Freezing one spin at a time: a lower bound for a seven-site cluster with 10 bonds in the attractive Hubbard model

The seven sites have one orbital each, and the 10 bonds are 1–2–3–4–5–6, 1–4, 1–6, 1–7, 2–4 and 2–6. The Hamiltonian is H = −t Σ hᵢⱼ + U Σ nᵢ↑nᵢ↓, where hᵢⱼ = Σσ (c†ᵢσ cⱼσ + h.c.) hops along a bond. Here t = −1 and U = −2, so energies are in units of |t|.

We bound E₀, the lowest energy of this finite lattice model with six electrons, from below using only 7×7 matrices.

Bounds are rounded outwards (lower ones down, upper ones up), unless marked “about”. Gaps and percentages come from the printed numbers.

The one-electron levels are −2.280, −1.618, −0.800, 0, 0.618, 0.848 and 3.232, so six free electrons close a shell below a gap of 0.800. Minimizing the one-body part and the interaction separately gives about −15.40. From above, the best determinant found gives −12.2628 and a Lanczos vector of spin 0 over 1225 determinants gives E₀ ≤ −12.6130, a correlation energy of 0.3502.

Every multiplet has a state with three electrons of each spin. Write H = H↑ + H↓, where H↑ has the up spins' one-body terms and half of the interaction. The down electrons don't move in H↑ (a Falicov–Kimball model), so its minimum is found by freezing them on three sites, lowering those by 1, and filling the lowest three levels. H↓ has the same minimum. There are 35 patterns, and all were bounded in interval arithmetic in <0.01 s. These are the lowest eight and the highest two. A bond is cut if just one of its ends holds a frozen electron.

frozen on | equivalent patterns | bonds cut | moving electrons there | energy ≥
{1, 2, 3} | 1 | 6 | 1.99 | −6.4859
{1, 2, 4} | 1 | 6 | 1.96 | −6.4522
{1, 3, 4} | 1 | 6 | 1.92 | −6.4321
{1, 4, 6} | 1 | 7 | 1.96 | −6.3715
{2, 4, 6} | 1 | 7 | 2.01 | −6.3692
{2, 3, 4} | 1 | 4 | 1.82 | −6.3679
{1, 3, 6} | 1 | 7 | 1.85 | −6.3372
{2, 4, 7} | 1 | 7 | 1.91 | −6.3128
{4, 5, 7} | 1 | 5 | 1.51 | −5.9887
{5, 6, 7} | 1 | 4 | 1.53 | −5.9480

With {1, 2, 3} frozen, the filled levels are −2.683, −2.414 and −1.389, and the next is −0.191. Before rounding, the filled levels add up to the table's first energy, so E₀ ≥ 2×(−6.4859) = −12.9718. That closes 87% of the distance from −15.40 to the upper bound and leaves 102% of the correlation energy.

Nothing yet makes the frozen and the moving electrons share one density, as the two spins do at Sᶻ = 0 in any multiplet. Adding Σ wᵢ(nᵢ↑ − nᵢ↓) to H↑ and subtracting it from H↓ leaves H unchanged, and keeps the halves mirror images. A moving electron now pays wᵢ and a frozen one −wᵢ. The table gives densities per spin and site for the pattern above, each rounded on its own, and tuned values of w, with w₁ = 0.

site | frozen | moving | trial state | w
1 | 1 | 0.67 | 0.60 | 0
2 | 1 | 0.61 | 0.55 | −0.01
3 | 1 | 0.71 | 0.55 | 0.05
4 | 0 | 0.39 | 0.52 | 0.06
5 | 0 | 0.19 | 0.19 | 0.25
6 | 0 | 0.26 | 0.34 | 0.14
7 | 0 | 0.17 | 0.24 | 0.27

lowest patterns now | bonds cut | filled levels' sum ≥ | Σw over the pattern | energy ≥
{2, 4, 7} | 7 | −6.0359 | 0.32 | −6.3559
{3, 5, 7} | 5 | −5.7856 | 0.57 | −6.3556
{1, 4, 6} | 7 | −6.1556 | 0.2 | −6.3556
{1, 3, 4} | 6 | −6.2442 | 0.11 | −6.3542
{1, 3, 5} | 8 | −6.0532 | 0.3 | −6.3532
{2, 4, 6} | 7 | −6.1624 | 0.19 | −6.3524

So E₀ ≥ 2×(−6.3559) = −12.7118, and the gap shrinks by 72%, to 28% of the correlation energy. For other U and electron numbers N the same steps give:

U | N | a lowest pattern at w = 0 | bonds cut | E₀ ≥ | with tuned w | E₀ ≤ (determinant)
−4 | 6 | {1, 2, 3} | 6 | −17.271 | −17.006 | −15.841
0.5 | 6 | {5, 6, 7} | 4 | −8.946 | −8.772 | −8.722
2 | 6 | {5, 6, 7} | 4 | −7.921 | −7.313 | −6.736
4 | 6 | {5, 6, 7} | 4 | −7.080 | −6.180 | −4.847
8 | 6 | {5, 6, 7} | 4 | −6.277 | −5.185 | −3.706
16 | 6 | {3, 5, 7} | 5 | −5.773 | −4.575 | −3.296
−2 | 2 | {4} | 4 | −5.321 | −5.181 | −5.000
−2 | 4 | {1, 2} | 6 | −9.889 | −9.561 | −9.267
−2 | 8 | {2, 4, 6, 7} | 8 | −15.021 | −14.812 | −14.218
−2 | 10 | {2, 4, 5, 6, 7} | 6 | −16.147 | −16.011 | −15.556
−2 | 12 | {1, 3, 4, 5, 6, 7} | 4 | −17.060 | −16.944 | −16.848